Bosons with three-body repulsion on the fluorite lattice at filling 1

Each site of the infinite fluorite lattice (fcc A sites, bonded to B sites in all the tetrahedral holes) holds any number of bosons, n = b†b. An A site (1/3 of all) has 8 neighbours, and a B site has 4 neighbours.
H = −Σ_⟨ij⟩ K_ij + Σ u_i, with K_ij = b_i†b_j + h.c. and u = −4n(n − 1) + (20/3)n(n − 1)(n − 2).
Bound e, the lowest energy per site at mean density ⟨n⟩ = 1.

Bounds and percentage ranges are rounded outwards (lower ends down, upper ends up), and the tail's coefficients down. Gaps and other percentages come from the printed numbers.

Anderson's bound writes H as a sum of overlapping cluster Hamiltonians h, each at least its lowest level. A chemical potential handles the density: replacing u by v = u + 5.7n shifts e by 5.7. Each h conserves N = Σ n, so small N can be diagonalized (levels at or near the minimum are rounded down, to certified floors). For the tail of large N, h is bounded by a sum of one-site floors, since ±K_ij ≤ n_i + n_j.
A bond, from A to B, has h = −K₁₂ + (1/8)v₁ + ¼v₂. On |0, 2⟩, |1, 1⟩, |2, 0⟩ it is [0.85, −√2, 0; −√2, 2.1375, −√2; 0, −√2, 0.425]. For N = 0…4 the lowest levels are 0, 0.007, −0.7703, −0.766, −0.415. For whole n the floor is (5/6)n³ − 3n² + (451/240)n ≥ 3n − 7.8625 on A and (5/3)n³ − 6n² + (571/120)n ≥ 3n − 7.15 on B, so h ≥ 3N − 15.0125, which is at least −0.0125 from N = 5 on. So e ≥ −5.7 + 8/3 × (−0.7703) ≥ −7.755.

For the star of bonds around an A site, let h be u + 6.14n at the centre, plus the mean of 2u + 12.28n − 8K over its 8 neighbours. For N = 0…12 the lowest levels are 0, 0.19, −0.605, −1.152, −1.633, −1.987, −2.252, −2.422, −2.509, −2.5097, −2.425, −2.247, −1.969, and none is below −1.574 from there to N = 20. For whole n the floor is (20/3)n³ − 24n² + 15.473n ≥ 6n − 23.721 on the centre and (5/3)n³ − 6n² + 4.8683n ≥ 6n − 12.931 on each of 8 tips, so h ≥ 6N − 127.169, which is at least −1.169 from N = 21 on. The stars add up to H with u replaced by u + 6.14n, so e ≥ −6.14 + 1/3 × (−2.5097) ≥ −6.977.

Trial states bound e from above. The best Gutzwiller product of one-site states that was found has probabilities P(0), P(1), … ≈ 0.215, 0.373, 0.381, 0.031, <0.001, … with |⟨b⟩| = 1.01 on A, and 0.399, 0.325, 0.266, 0.010, <0.001, … with |⟨b⟩| = 0.86 on B. From its unrounded amplitudes, on-site energy −2.152 and hopping −4.659 give e ≤ −6.811. Products of clusters of 2 and 1 sites, holding 1/8 of the bonds, give −6.818. Those of 4 sites, holding 5/16 of the bonds, give −6.828.

In the table, a cluster's bonds first have equal weights within a class, each with its share of its ends. Then each u, n and bond gets its own weight. The chemical potential is optimized for every entry. Sectors up to the listed N (lower for a row's smaller clusters) are certified one by one, on symmetric states, which hold the lowest level by Perron–Frobenius. Gaps from the reweighted bounds to −6.828 are relative to T = 4.67, the size of the hopping energy in the cluster product.
clusters | sites | N ≤ | states in the largest sector | e ≥ (equal) | e ≥ (reweighted) | gap | seconds
bonds | 2 | 24 | 25 | −7.753 | −7.753 | 20% | 0.06
4-rings | 4 | 10 | 91 | −7.206 | −7.206 | 8.1% | 0.06
two 4-rings on one bond | 6 | 15 | 7872 | −7.099 | −7.084 | 5.5% | 2
stars | 9, 5 | 22 | 3262 | −7.028 | −6.977 | 3.2% | 2

Once averaged over the lattice's symmetries, a state has the same ⟨n⟩, ⟨u⟩ and ⟨K⟩ throughout each class, and reweighting exploits that. The optimum of the equally weighted stars has these uncertified averages:
part | averages | its best share of the class's u or K
α: 1 A site of degree 8 | ⟨n⟩ = 1.25, ⟨u⟩ = −2.65 | 0.99
β: 8 B sites of degree 1 | ⟨n⟩ = 0.84, ⟨u⟩ = −1.83 | 1.00
8 bonds α–β | ⟨K⟩ = 1.78 | 1.00
γ: 1 B site of degree 4 | ⟨n⟩ = 0.93, ⟨u⟩ = −2.09 | <0.01
δ: 4 A sites of degree 1 | ⟨n⟩ = 1.27, ⟨u⟩ = −2.82 | 0.01
4 bonds γ–δ | ⟨K⟩ = 1.89 | <0.01
After reweighting, and leaving out any cluster whose bonds get almost no weight, ⟨u⟩ = −2.65 on A sites, ⟨u⟩ = −1.91 on B sites and ⟨K⟩ = 1.81 on bonds. Leaving the weights of n, of u or of the bonds unoptimized gives −7.021, −7.025 or −7.024. With all weights free, also making equivalent sites agree on every P(n) up to n = 4 adds nothing visible. Thus −6.977 ≤ e ≤ −6.828, and the Gutzwiller bound is too high by 0.36% to 3.6% of T.

With the hopping scaled by s, using reweighted stars:
s | e ≥ | Gutzwiller e ≤ | its largest |⟨b⟩|
1/4 | −4.125 | −4.010 | 0.46
1/2 | −4.761 | −4.671 | 0.91
3/4 | −5.808 | −5.682 | 0.98
5/4 | −8.206 | −8.001 | 1.03
3/2 | −9.469 | −9.228 | 1.05
2 | −12.059 | −11.752 | 1.07
As e is concave in s, the true hopping energy at s = 1 is at least (−12.059 + 6.828)/1 = −5.231 and at most (−6.828 + 4.761)/0.5 = −4.134.